Effective mass along ∇x from the ground state's density, in a tetragonal lattice with space group P4₂/n

In the infinite continuum, H = −∇² + (∇²√ρ)/√ρ has ground state √ρ, where

ρ = 1 − 0.3 C₁ − 0.35 C₂ − 0.6 C₃
C₁ = sin x sin z + sin y sin z
C₂ = sin x sin 2z − sin y sin 2z
C₃ = cos x cos y cos z

The coordinates are the phases of the reciprocal basis vectors, in which ∇² = ∂x² + ∂y² + 0.25∂z². For small k along ∇x the lowest band is φ|k|². Bound φ = m/m*, which is also a mean-field condensate's superfluid fraction at this density.

Bounds are rounded outwards (lower ones down, upper ones up). Percentages come from the printed numbers.

For periodic u, the state √ρ exp(iκ(x + u)) has energy κ²J, where J = ⟨ρ|∇(x + u)|²⟩ is a mean over the cell. The best u is exact to order κ², so φ = min J. Subdividing the cell proves 0.25 ≤ ρ ≤ 1.75, so φ ≥ 0.25. By Cauchy–Schwarz, any conserved current also gives a lower bound. A uniform one gives φ ≥ 1/⟨1/ρ⟩ ≥ 0.82, and straight streamlines (Leggett) the mean of each line's harmonic mean, φ ≥ 0.88. At fixed x, ρ averages to 1, so no u(x) improves on φ ≤ 1.

Any u has a residual r = ∇·ρ∇(x + u), and correcting it would lower J by exactly ⟨r (−∇·ρ∇)⁻¹ r⟩. Replacing ρ there by its extremes puts the minimum between J − R/0.25 and J − R/1.75, where R = ⟨r (−∇²)⁻¹ r⟩. These 39 waves are needed, with −∇²f = tf:

wave | t | mean square
f₁ = cos x sin z | 1.25 | 1/4
f₂ = cos x sin 2z | 2 | 1/4
f₃ = sin(x + y) cos z | 2.25 | 1/4
f₄ = sin(x − y) cos z | 2.25 | 1/4
f₅ = cos y sin z | 1.25 | 1/4
f₆ = sin(x + y) | 2 | 1/2
f₇ = sin(x − y) | 2 | 1/2
f₈ = cos y sin 2z | 2 | 1/4
f₉ = sin(x + y) cos 2z | 3 | 1/4
f₁₀ = sin(x − y) cos 2z | 3 | 1/4
f₁₁ = cos x sin 3z | 3.25 | 1/4
f₁₂ = cos y sin 3z | 3.25 | 1/4
f₁₃ = sin 2x | 4 | 1/2
f₁₄ = sin 2y | 4 | 1/2
f₁₅ = sin 2x cos z | 4.25 | 1/4
f₁₆ = sin(x + y) cos 3z | 4.25 | 1/4
f₁₇ = sin(x − y) cos 3z | 4.25 | 1/4
f₁₈ = sin 2x cos 2z | 5 | 1/4
f₁₉ = sin 2y cos 2z | 5 | 1/4
f₂₀ = cos(2x + y) sin z | 5.25 | 1/4
f₂₁ = cos(2x − y) sin z | 5.25 | 1/4
f₂₂ = cos(x + 2y) sin z | 5.25 | 1/4
f₂₃ = cos(x − 2y) sin z | 5.25 | 1/4
f₂₄ = cos(2x + y) sin 2z | 6 | 1/4
f₂₅ = cos(2x − y) sin 2z | 6 | 1/4
f₂₆ = cos(x + 2y) sin 2z | 6 | 1/4
f₂₇ = sin(x + y) cos 4z | 6 | 1/4
f₂₈ = sin(x − y) cos 4z | 6 | 1/4
f₂₉ = cos(x − 2y) sin 2z | 6 | 1/4
f₃₀ = sin 2x cos 3z | 6.25 | 1/4
f₃₁ = cos(2x + y) sin 3z | 7.25 | 1/4
f₃₂ = cos(2x − y) sin 3z | 7.25 | 1/4
f₃₃ = cos(x + 2y) sin 3z | 7.25 | 1/4
f₃₄ = cos(x − 2y) sin 3z | 7.25 | 1/4
f₃₅ = sin(2x + 2y) | 8 | 1/2
f₃₆ = sin 2x cos 4z | 8 | 1/4
f₃₇ = sin(2x − 2y) | 8 | 1/2
f₃₈ = sin(2x + 2y) cos 2z | 9 | 1/4
f₃₉ = sin(2x − 2y) cos 2z | 9 | 1/4

∇x·∇C₁ = f₁, ∇x·∇C₂ = f₂ and ∇x·∇C₃ = −0.5 f₃ − 0.5 f₄. So u = 0 has r = −0.3 f₁ − 0.35 f₂ + 0.3 f₃ + 0.3 f₄ and R = 0.3²×(1/4)/1.25 + 0.35²×(1/4)/2 + 0.3²×(1/4)/2.25 + 0.3²×(1/4)/2.25 ≈ 0.05331, giving 0.786 ≤ φ ≤ 0.970, which gains nothing from below. Next vary u in f₁, f₂, f₃ and f₄.

−∇·(C₁∇f₁) = (1/4) f₆ − (1/4) f₇ − (3/8) f₉ + (3/8) f₁₀ + (1/2) f₁₃ − (5/8) f₁₈
−∇·(C₂∇f₁) = −(3/16) f₃ + (3/16) f₄ + (7/16) f₁₅ + (7/16) f₁₆ − (7/16) f₁₇ − (11/16) f₃₀
−∇·(C₃∇f₁) = (1/8) f₈ + (5/16) f₂₄ + (5/16) f₂₅
−∇·(C₁∇f₂) = (3/8) f₃ − (3/8) f₄ + (5/8) f₁₅ − (5/8) f₁₆ + (5/8) f₁₇ − (7/8) f₃₀
−∇·(C₂∇f₂) = −(1/4) f₆ + (1/4) f₇ + (1/2) f₁₃ + (3/4) f₂₇ − (3/4) f₂₈ − f₃₆
−∇·(C₃∇f₂) = (1/8) f₅ + (3/8) f₁₂ + (5/16) f₂₀ + (5/16) f₂₁ + (7/16) f₃₁ + (7/16) f₃₂
−∇·(C₁∇f₃) = (3/8) f₂ + (3/8) f₈ − (7/8) f₂₄ − (7/8) f₂₆
−∇·(C₂∇f₃) = −(3/16) f₁ + (3/16) f₅ − (7/16) f₁₁ + (7/16) f₁₂ − (11/16) f₂₀ + (11/16) f₂₂ − (15/16) f₃₁ + (15/16) f₃₃
−∇·(C₃∇f₃) = (1/4) f₁₃ + (1/4) f₁₄ + (5/16) f₁₈ + (5/16) f₁₉ + (1/2) f₃₅ + (9/16) f₃₈
−∇·(C₁∇f₄) = −(3/8) f₂ + (3/8) f₈ − (7/8) f₂₅ + (7/8) f₂₉
−∇·(C₂∇f₄) = (3/16) f₁ + (3/16) f₅ + (7/16) f₁₁ + (7/16) f₁₂ − (11/16) f₂₁ − (11/16) f₂₃ − (15/16) f₃₂ − (15/16) f₃₄
−∇·(C₃∇f₄) = (1/4) f₁₃ − (1/4) f₁₄ + (5/16) f₁₈ − (5/16) f₁₉ + (1/2) f₃₇ + (9/16) f₃₉

With coefficients c₁, c₂, c₃ and c₄, J = 1 + 0.15 c₁ + 0.175 c₂ − 0.15 c₃ − 0.15 c₄ + 0.3125 c₁² + 0.0328125 c₁c₃ − 0.0328125 c₁c₄ + 0.5 c₂² − 0.05625 c₂c₃ + 0.05625 c₂c₄ + 0.5625 c₃² + 0.5625 c₄². Near its minimum, u = −0.24 f₁ − 0.18 f₂ + 0.13 f₃ + 0.14 f₄ has J ≈ 0.9467 and
r = 0.00065625 f₁ + 0.008875 f₂ + 0.003 f₃ − 0.0105 f₄ + 0.00421875 f₅ − 0.00225 f₆ + 0.00225 f₇ + 0.012375 f₈ + 0.027 f₉ − 0.027 f₁₀ + 0.00153125 f₁₁ + 0.00084375 f₁₂ − 0.027 f₁₃ − 0.0015 f₁₄ − 0.0705 f₁₅ − 0.003 f₁₆ + 0.003 f₁₇ + 0.095625 f₁₈ − 0.001875 f₁₉ − 0.06503125 f₂₀ − 0.0674375 f₂₁ + 0.03128125 f₂₂ − 0.0336875 f₂₃ − 0.079125 f₂₄ − 0.08175 f₂₅ − 0.034125 f₂₆ − 0.04725 f₂₇ + 0.04725 f₂₈ + 0.03675 f₂₉ + 0.105 f₃₀ − 0.08990625 f₃₁ − 0.0931875 f₃₂ + 0.04265625 f₃₃ − 0.0459375 f₃₄ + 0.039 f₃₅ + 0.063 f₃₆ + 0.042 f₃₇ + 0.043875 f₃₈ + 0.04725 f₃₉.
Then R ≈ 0.00396 (its largest parts being 12% from f₁₈, 11% from f₃₀ and 7.6% from f₃₂), so 0.930 ≤ φ ≤ 0.945. The best u has the symmetry of ∇x·∇ρ, and all such waves up to a cutoff give:

symmetrized waves in u | J ≤ | φ ≥ | φ ≤ | width/(1 − φ) | time
8 with t ≤ 2.25 | 0.947 | 0.931 | 0.945 | 24% | 0.9 ms
18 with t ≤ 4.25 | 0.947 | 0.932 | 0.945 | 22% | 0.8 ms
40 with t ≤ 7.25 | 0.9430 | 0.9399 | 0.9426 | 4.7% | 0.9 ms
90 with t ≤ 12.25 | 0.94232 | 0.94137 | 0.94218 | 1.4% | 2 ms
206 with t ≤ 21 | 0.94205 | 0.94192 | 0.94203 | 0.19% | 4 ms
456 with t ≤ 36.25 | 0.9420082 | 0.9419976 | 0.9420067 | 0.016% | 12 ms

So 1.061563 ≤ m*/m ≤ 1.061574. Second order in ρ − 1 gives 1 − 0.05331, which is provably too high, by about 8.1% of 1 − φ. Along ∇z, φ lies in [0.9514, 0.9515], so that direction is lighter.

Changing the modulation gives:

ρ | second order | certified φ
1 − 0.15 C₁ − 0.175 C₂ − 0.3 C₃ | 0.9867 | [0.9864, 0.9865]
1 − 0.35 C₂ − 0.6 C₃ | 0.9647 | [0.9622, 0.9623]
1 − 0.3 C₁ − 0.6 C₃ | 0.9620 | [0.9600, 0.9601]
1 − 0.3 C₁ − 0.35 C₂ | 0.9667 | [0.9645, 0.9646]